Barta bounds for the 4pσ level of NH⁷⁺ at R = 3

An electron in ℝ³ has H = −½Δ − 7/r_A − 1/r_B in atomic units, with A and B fixed 3 apart. With ξ = (r_A+r_B)/3 and η = (r_B−r_A)/3, 4pσ is f(ξ)g(η), where f has 2 nodes and g has one node. We enclose its energy E without any integral.

Bounds are rounded outwards (lower ones down, upper ones up). Gaps come from the printed bounds.

For E = −(2/9)p², 2r_Ar_B(H−E) acts on fg as the sum of
X = −(ξ²−1)∂² − 2ξ∂ + p²(ξ²−1) − 24ξ and Y = −(1−η²)∂² + 2η∂ + p²(1−η²) − 18η.
X's third eigenvalue α and Y's second β grow with p and cancel at 4pσ, so α + β ≥ 0 at some p proves E ≥ −(2/9)p². Barta's inequality, applied between the nodes, keeps them within the ranges of Xf/f and Yg/g for trial functions with the right numbers of nodes. These ratios have poles unless Xf and Yg vanish at the nodes.

From below, take p = 2.825, t = (ξ−1)/(ξ+1) in [0,1), and f = (ξ+1)^(3.2478) e^(−2.825ξ)h(t). Then Xf/f has the term (5.65×4.2478 − 24)ξ ≥ 0.00007, and the rest is −21.5979 − 10.5482t − [t(1−t)²h″ + (1 − 6.8044t − 5.4956t²)h′]/h. Put h = (t−0.0666)(t−0.28361)exp(∫v dt) with v = ℓ + (t−0.0666)(t−0.28361)(0.0011), where ℓ ≈ 0.1066 − 0.0077t has the least degree that makes Xf vanish at 0.0666 and 0.28361. That makes the rest
−3.1635 − 0.0265t + 0.0472t² + 0.0008t³ + 0.0018t⁴ − 0.0003t⁵ + (2×10⁻⁵)t⁶ − (1×10⁻⁶)t⁷,
whose turning and end values are −3.1635 at t = 0, −3.1672 at 0.28 and −3.1405 at 1. Adding the ξ term's 0.00007, α ≥ −3.168.
Put g = (η−0.8629)exp(∫v dη) with v = ℓ + (η−0.8629)(−0.3875 + 0.1654η), where ℓ ≈ 3.3786 has the least degree that makes Yg vanish at 0.8629. Then Yg/g = 7.9806 − 18η − 7.9806η² − (1−η²)(13.2558 − 3.6066η + 1.5094η² − 0.1754η³ + 0.0274η⁴) + 2η(3.7129 − 0.5302η + 0.1654η²) − (−8.6057 − 6.4263η + 0.775η² − 0.3308η³), the last bracket coming from differentiating the factor (η−0.8629). That is
3.3306 − 0.5412η + 1.9303η² − 2.7696η³ + 1.4820η⁴ − 0.1754η⁵ + 0.0274η⁶,
whose turning and end values are 10.2565 at η = −1, 3.2783 at 0.26, 3.2840 at 0.51, 3.2705 at 0.86 and 3.2841 at 1. So β ≥ 3.270, α + β ≥ 0.102, and E ≥ −(2/9)(2.825)² ≥ −1.7735. Here and below, coefficients are shown rounded, but each step and value uses the exact ones.

From above, take p = 2.78, and f = (ξ+1)^(3.31) e^(−2.78ξ)h(t). Then Xf/f has the term (5.56×4.31 − 24)ξ ≤ −0.0364, and the rest is −21.714 − 10.956t − [t(1−t)²h″ + (1 − 6.5t − 5.62t²)h′]/h. Put h = (t−0.069)(t−0.29)exp(∫v dt) with v ≈ 0.144 − 0.087t, which makes Xf vanish at 0.069 and 0.29. That makes the rest
−3.916 + 0.661t − 1.080t² − 0.133t³ + 0.040t⁴ − 0.008t⁵,
whose turning and end values are −3.916 at t = 0, −3.819 at 0.29 and −4.435 at 1. Adding the ξ term's −0.0364, α ≤ −3.85.
Put g = (η−0.86)exp(∫v dη) with v = ℓ + (η−0.86)(−1.1 + 1.25η), where ℓ ≈ 3.303 has the least degree that makes Yg vanish at 0.86. Then Yg/g = 7.728 − 18η − 7.728η² − (1−η²)(15.876 − 15.981η + 15.352η² − 5.438η³ + 1.563η⁴) + 2η(4.249 − 2.175η + 1.25η²) − (−9.880 − 4.105η + 2.2η² − 2.5η³)
= 1.733 + 10.584η − 13.755η² − 5.544η³ + 13.790η⁴ − 5.438η⁵ + 1.563η⁶,
whose turning and end values are 3.728 at η = −1, −6.226 at −0.65, 3.715 at 0.39, 2.741 at 0.89 and 2.933 at 1. So β ≤ 3.73, α + β ≤ −0.12, and E ≤ −(2/9)(2.78)² ≤ −1.717.

At p = 2.825, α's floor −3.168 becomes −7.53 with the node 0.0666 at 0.0566, −65.32 with the node 0.0666 at 0.0766, −38.98 with the node 0.28361 at 0.27361, −5.03 with the node 0.28361 at 0.29361 and −3.168 without the coefficient 0.0011. At p = 2.825, β's floor 3.270 becomes −2.61 with the node 0.8629 at 0.8129, −13.89 with the node 0.8629 at 0.9129, 2.81 without the coefficient −0.3875 and 3.12 without the coefficient 0.1654. Without (ξ+1)^(3.2478), Xf/f would fall like −18.35ξ and give no bound.

Tuning p, the nodes and the polynomials in the two exponents, of the listed degrees in t and η, gives these bounds on E. It starts from a fit to the finite-difference results below. The slack is how far the floors lie under α and β at the true p.
degrees | lower | upper | gap/(−E) | slack under α, β | time
2, 1 | −1.79 | −1.32 | 27% | 0.0004, 0.4 | 0.1 s
2, 2 | −1.77 | −1.64 | 7.4% | 0.0004, 0.07 | 0.1 s
3, 3 | −1.767 | −1.743 | 1.4% | 1×10⁻⁶, 0.02 | 0.1 s
3, 4 | −1.7659 | −1.7597 | 0.35% | 1×10⁻⁶, 0.005 | 0.1 s
4, 5 | −1.7658 | −1.7642 | 0.091% | <10⁻⁶, 0.002 | 0.2 s
5, 7 | −1.76562 | −1.76543 | 0.011% | <10⁻⁶, 0.0003 | 0.3 s
6, 9 | −1.765599 | −1.765562 | 0.0021% | <10⁻⁶, 0.0001 | 0.3 s

Finite differences, uncertified, give E ≈ −1.76559 and α = −β ≈ −3.271, with f vanishing at t ≈ 0.067 and 0.285 and g vanishing at η ≈ 0.863.